Barta's bound for the XY model on a 9-site fragment of the triangular lattice

For 9 spins 1/2, H = Σ (−SᵢˣSⱼˣ − SᵢʸSⱼʸ) over 12 bonds: 1–2, 1–3, 2–3, 2–4, 3–4, 3–5, 5–6, 6–7, 6–8, 6–9, 7–9, 8–9. Bound the lowest energy E with total Sᶻ = 1/2, and the step from E to the lowest energy with Sᶻ = 3/2.

Bounds are rounded outwards (lower ones down, upper ones up) unless marked “about”, and the stars' minima are rounded down. Errors and the step's range come from the printed bounds.

Every exchange element is −1/2, though the graph has odd loops, so E ≥ min Hψ/ψ for any ψ > 0 on the 126 configurations with 4 spins down. If a counts antiparallel bonds, ψ = 1 has Hψ/ψ = −0.5a. As a is at most 10 and averages 12×2×4×5/(9×8) = 20/3, −5 ≤ E ≤ −3.333.

Take ψ = tᵃ with t = 1.17. Exchanging an antiparallel bond's spins adds −½t^(the change in a) to the diagonal energy. The worst configuration at each a:
a | configurations | down spins of the worst | Hψ/ψ
10 | 1 | {2,3,6,9} | −½(4t⁻¹ + 6t⁻²) ≥ −3.901
9 | 8 | {2,3,7,8} | −½(3 + 4t⁻¹ + 2t⁻²) ≥ −3.940
8 | 27 | {1,2,6,9} | −½(t² + 2t + 1 + 2t⁻¹ + 2t⁻²) ≥ −3.940
7 | 42 | {1,2,6,7} | −½(t² + 3t + 2 + t⁻¹) ≥ −3.867
6 | 26 | {1,2,7,9} | −½(2t² + 4t) ≥ −3.709
5 | 14 | {1,2,3,7} | −½(2t² + 2t + 1) ≥ −3.039
4 | 2 | {1,3,4,5} | −½(t⁴ + t + 2t⁻¹) ≥ −2.377
3 | 4 | {1,2,3,5} | −½(t⁴ + t² + t) ≥ −2.207
1 | 2 | {1,2,3,4} | −½(t⁴) ≥ −0.937
So E ≥ −3.940. Raising t worsens the row a = 8, and lowering it a = 9. Numerically, those values of a hold 35% and 18% of the true state's weight.

For comparison, a star of d bonds with Sᶻ = m has its lowest level at −Δ/4 − ½√((d+1)²/4 + (Δ² − 1)m²) if |m| ≤ (d − 1)/2, where Δ = 0 is the zz coupling. Its polarized states, at Δd/4, lie higher. H is half the sum of the stars of 2, 3 and 4 bonds around every site, with the minima −½√(1.5² − 1×0.5²), −4/4 and −½√(2.5² − 1×0.5²), so E ≥ ½(−5×0.708 − 2×1 − 2×1.225) = −3.995.

The eigenvector certifies −3.69485 ≤ E ≤ −3.69484. Barta's and Rayleigh's bounds, each optimized, with parameters counted after symmetry and errors relative to that upper end:
  tᵃ (1 parameter): −3.940 (6.6%) and −3.588 (2.9%)
  a factor per bond and site (7 parameters): −3.803 (2.9%) and −3.607 (2.4%)
  + pairs at distance 2 (10 parameters): −3.719 (0.65%) and −3.69442 (0.011%)
  + all pairs (12 parameters): −3.714 (0.52%) and −3.69443 (0.011%)
Rayleigh's best t is about 1.285, and at its unrounded value Barta's bound is about −4.2.

With 3 spins down, such functions give [−3.3055, −3.29718]. So by them alone the step lies between −3.3055 + 3.69443 = 0.38893 and −3.29718 + 3.714 = 0.41682. That sector's eigenvector certifies [−3.29772, −3.29771], and the two eigenvectors narrow the difference to [0.39712, 0.39714].